The best order of 7 unequal line charges on a ring

7 classical particles move on a circle of radius 1: 4 of kind A (charge q = 2), 2 of kind B (charge q = 3) and 1 of kind C (charge q = 9). A pair at chord distance r adds −qq′ ln r. Find the order in the ground state, and enclose its energy E₀.

Bounds, including the cost of other orders, are rounded outwards (lower ones down, upper ones up), and the closest rival's energy down and its slack up. Percentages come from the printed bounds.

Clusters first. Each pair is best off diametrically opposite, which gives AA 6 × (−2.7726), AB 8 × (−4.1589), AC 4 × (−12.4766), BB 1 × (−6.2383), BC 2 × (−18.715). So E₀ ≥ −143.49. The sum of a triple's three such pair energies has the minimum (certified as below) AAA −6.592 (×4), AAB −8.859 (×12), AAC −23.796 (×6), ABB −11.631 (×4), ABC −30.016 (×8), BBC −36.343 (×1). Each pair lies in 5 triples, and dividing the total by 5 gives E₀ ≥ −119.69. The 35 clusters of 4, divided by 10, give −104.30. The 21 clusters of 5, divided by 10, give −93.19.

In a fixed cyclic order a pair's angle θ stays between 0 and 2π, and with r = 2 sin(θ/2) its energy has a second derivative of at least (1/4)qq′. Under shifts δ with Σqδ = 0, the pairs' Taylor terms ½ × (1/4)qq′(δ − δ′)² add up to (23/8)Σqδ², as Σq = 23. So trial angles with net torques G (per radian) bound their whole order by E ≥ E_trial − Σ (2/23)G²/q. Take AABBAAC at 0, 36.2, 77.9, 126.4, 168.1, 204.2, 282.1 degrees. For each later particle, a row gives the distance, the pair energy and the torque on that particle, each calculated from the angles.
A₁ | 0.6214, 1.9034246, 6.119 | 1.2573, −1.3737227, 3.7113 | 1.7852, −3.4770874, 1.5154 | 1.9892, −2.7509814, 0.2084 | 1.9556, −2.6827196, −0.4288 | 1.2573, −4.1211681, −11.1339
A₂ | 0.7118, 2.0393686, 7.8768 | 1.4167, −2.0898953, 2.9895 | 1.8264, −2.4093442, 0.8925 | 1.989, −2.7506161, 0.2102 | 1.6783, −9.319969, −5.8335
B₃ | 0.8214, 1.7702926, 9.9896 | 1.4167, −2.0898953, 2.9895 | 1.7844, −3.4744396, 1.5187 | 1.9556, −18.1083575, −2.8941
B₄ | 0.7118, 2.0393686, 7.8768 | 1.2559, −1.3672394, 3.7179 | 1.9552, −18.1032955, 2.9065
A₅ | 0.6197, 1.9141201, 6.1371 | 1.6773, −9.3097779, 5.8447
A₆ | 1.2573, −4.1211681, 11.1339
particle | G | slack
A₁ | 0.0086 | 3.2×10⁻⁶
A₂ | −0.0165 | 1.2×10⁻⁵
B₃ | −0.0156 | 7.1×10⁻⁶
B₄ | −0.0067 | 1.3×10⁻⁶
A₅ | −0.0146 | 9.3×10⁻⁶
A₆ | 0.0212 | 2.0×10⁻⁵
C₇ | 0.0236 | 5.4×10⁻⁶
The rows' pair energies sum to −12.5022546 − 14.530456 − 21.9023998 − 17.4311663 − 7.3956578 − 4.1211681. The minimum for AABBAAC is therefore in [−77.88317, −77.88310].

trial for AABBAAC | lower | upper | gap/(Σ_pairs qq′)
equal spacing | −89 | −71 | 8.7%
equilibrium rounded to 5° | −78.15 | −77.74 | 0.20%
equilibrium rounded to 1° | −77.8863 | −77.8818 | 0.0022%
equilibrium rounded to 0.1° | −77.883161 | −77.883102 | 2.9×10⁻⁵%
Here Σ_pairs qq′ = 207. Measured from the final upper bound, the cluster bounds leave 32%, 20%, 13% and 7.4%.

The closest rival, AABABAC, taken at 0, 36.1, 77.6, 118.9, 160.5, 203.8, 282.1, has the torques −0.0089, −0.0023, 0.0032, −0.0037, −0.0127, 0.0056, 0.0189, so it can't go below its energy less its slack, −77.8726 − 0.0001 = −77.8727. Certifying all 9 orders (up to rotation and reflection) at their equilibria, in interval arithmetic, took 0.02 s.
rank | order | spacings, each to the nearest degree | E, at least
1 | AABBAAC | 36, 42, 49, 42, 36, 78, 78 | −77.883129
2 | AABABAC | 36, 42, 41, 42, 43, 78, 78 | −77.8726
3 | AAABBAC | 36, 35, 41, 49, 44, 78, 78 | −77.8601
4 | AABACAB | 34, 41, 43, 78, 78, 43, 41 | −77.8494
5 | AAABABC | 36, 34, 41, 42, 43, 87, 78 | −77.7870
6 | AABAABC | 36, 41, 41, 35, 42, 87, 78 | −77.7869
7 | AAABACB | 34, 34, 41, 43, 78, 87, 42 | −77.761
8 | AAAABBC | 36, 34, 34, 41, 50, 87, 78 | −77.756
9 | AAAABCB | 34, 34, 34, 42, 87, 87, 42 | −77.672
The first equilibrium's energy is at most −77.883128. So −77.883129 ≤ E₀ ≤ −77.883128, and the ground state is AABBAAC. Any inequivalent order costs at least 0.010 more, about 0.0048% of Σ_pairs qq′.